Closed-walk bounds for the Γ-matrix Kitaev model on the checkerboard lattice, K = (1, 3)

Eight-level systems, each with seven anticommuting Hermitian matrices Γ that square to 1, sit on the infinite checkerboard lattice (a square lattice with both diagonals in every other square). Its 2D cell has two sites (A1, A2), and A2(1,0) is A2 shifted by (1,0) cells. Each cell's six bonds form two symmetry classes:
class 1, K₁ = 1: A1–A2, A1–A2(1,0), A1–A2(0,1), A1–A2(1,1) (making a connected net)
class 2, K₂ = 3: A1–A1(0,1), A2–A2(1,0) (making chains)
A site uses a different Γ for each of its bonds in H = Σ K ΓᵢΓⱼ. Bound the ground-state energy per site, e, without assuming a flux sector.

Bounds are rounded outwards (lower ones down, upper ones up). Gaps come from the printed bounds.

Kitaev's mapping turns H into free Majorana fermions with conserved bond signs uᵢⱼ = −uⱼᵢ = ±1. For the best signs, e = −⟨|ε|⟩/2, averaged over the eigenvalues ε of Mᵢⱼ = iKuᵢⱼ. Row sums show |ε| ≤ 10. The moments μₙ = ⟨εⁿ⟩ count closed walks, and odd loops cancel against their reverses. Let w₁, w₂, w₃ be the mean product of iu around these loops, from −1 (π flux) to 1:
w₁: A1–A1(0,1)–A2(0,1)–A2(1,1), two squares a cell
w₂: A1–A2(0,1)–A1(0,1)–A2(1,1), one square a cell
w₃: A1–A2(1,0)–A1(1,0)–A2(1,1), one square a cell
With ΣK² = 22 at A1,
  μ₂ = 22
  μ₄ = 802 + 72w₁ + 4w₂ + 4w₃
  μ₆ = 34144 + 7128w₁ + 396w₂ + 504w₃ + 1644v
where −1 ≤ v ≤ 1 averages the 34 further loops a cell that 6 steps can trace.

Cauchy–Schwarz gives e ≥ −√μ₂/2 ≥ −2.3453. An even polynomial that touches t = |ε| from above at 3 and 6 uses more:
  32076 + 6075t² − 108t⁴ + t⁶ − 26244t = (t − 3)²(t − 6)²(99 + 18t + t²) ≥ 0.
Averaging gives 26244⟨|ε|⟩ ≤ 113254 − 648w₁ − 36w₂ + 72w₃ + 1644v, which is at most 115654, at w₁ = −1, w₂ = −1, w₃ = 1 and v = 1. So e ≥ −57827/26244 > −2.2035.

For a trial sector, take u = 1 along each bond as listed, but −1 on A1–A2, A1–A2(1,0), A1(0,1)–A2(1,1) and A1(0,1)–A2(1,2), repeated by (1,1) and (1,−1). Then w₁ = −1, w₂ = −1 and w₃ = −1, and this sector has μ₄ = 722 and μ₆ = 26464. Hölder's inequality gives e ≤ −√(μ₂³/μ₄)/2 ≤ −1.9201, and polynomials under |ε| of degree 8 and 60 give −2.0567 and −2.1310. An uncertified band sum is −2.1319.

Any even polynomial above |ε| on [0, 10] bounds e from below once every loop is given its worst flux. A linear program picks one of each degree, and Sturm's theorem checks it. The last two columns describe the uncertified optimum, and like the gap they use the loop relations.
degree | loop types | e ≥ | with loop relations | relative gap to −2.1310 | touches at t | w₁, w₂, w₃
2 | 0 | −2.3453 | −2.3453 | 10% | 4.7 | –
4 | 3 | −2.2829 | −2.2829 | 7.1% | 4.4, 10.0 | −1, −1, −1
6 | 11 | −2.1981 | −2.1734 | 2.0% | 2.7, 6.2 | −0.89, −1, −0.89
8 | 68 | −2.1981 | −2.1669 | 1.7% | 2.5, 6.1, 10.0 | −1, −1, −1
The 1030 loop relations at degree 8 are among the linear inequalities that follow when two loops' signs fix that of a third.

The best lower bound is the table's entry for degree 8 with loop relations, from a separate polynomial that isn't printed. So −2.1669 ≤ e ≤ −2.1310. At degree 8 with the loop relations, w₁ ≥ 0.5 would force e ≥ −2.1307, so over 25% of those squares have π flux. The 0.0359 between the bounds is too wide for this energy argument to fix the sign of w₁, w₂ or w₃.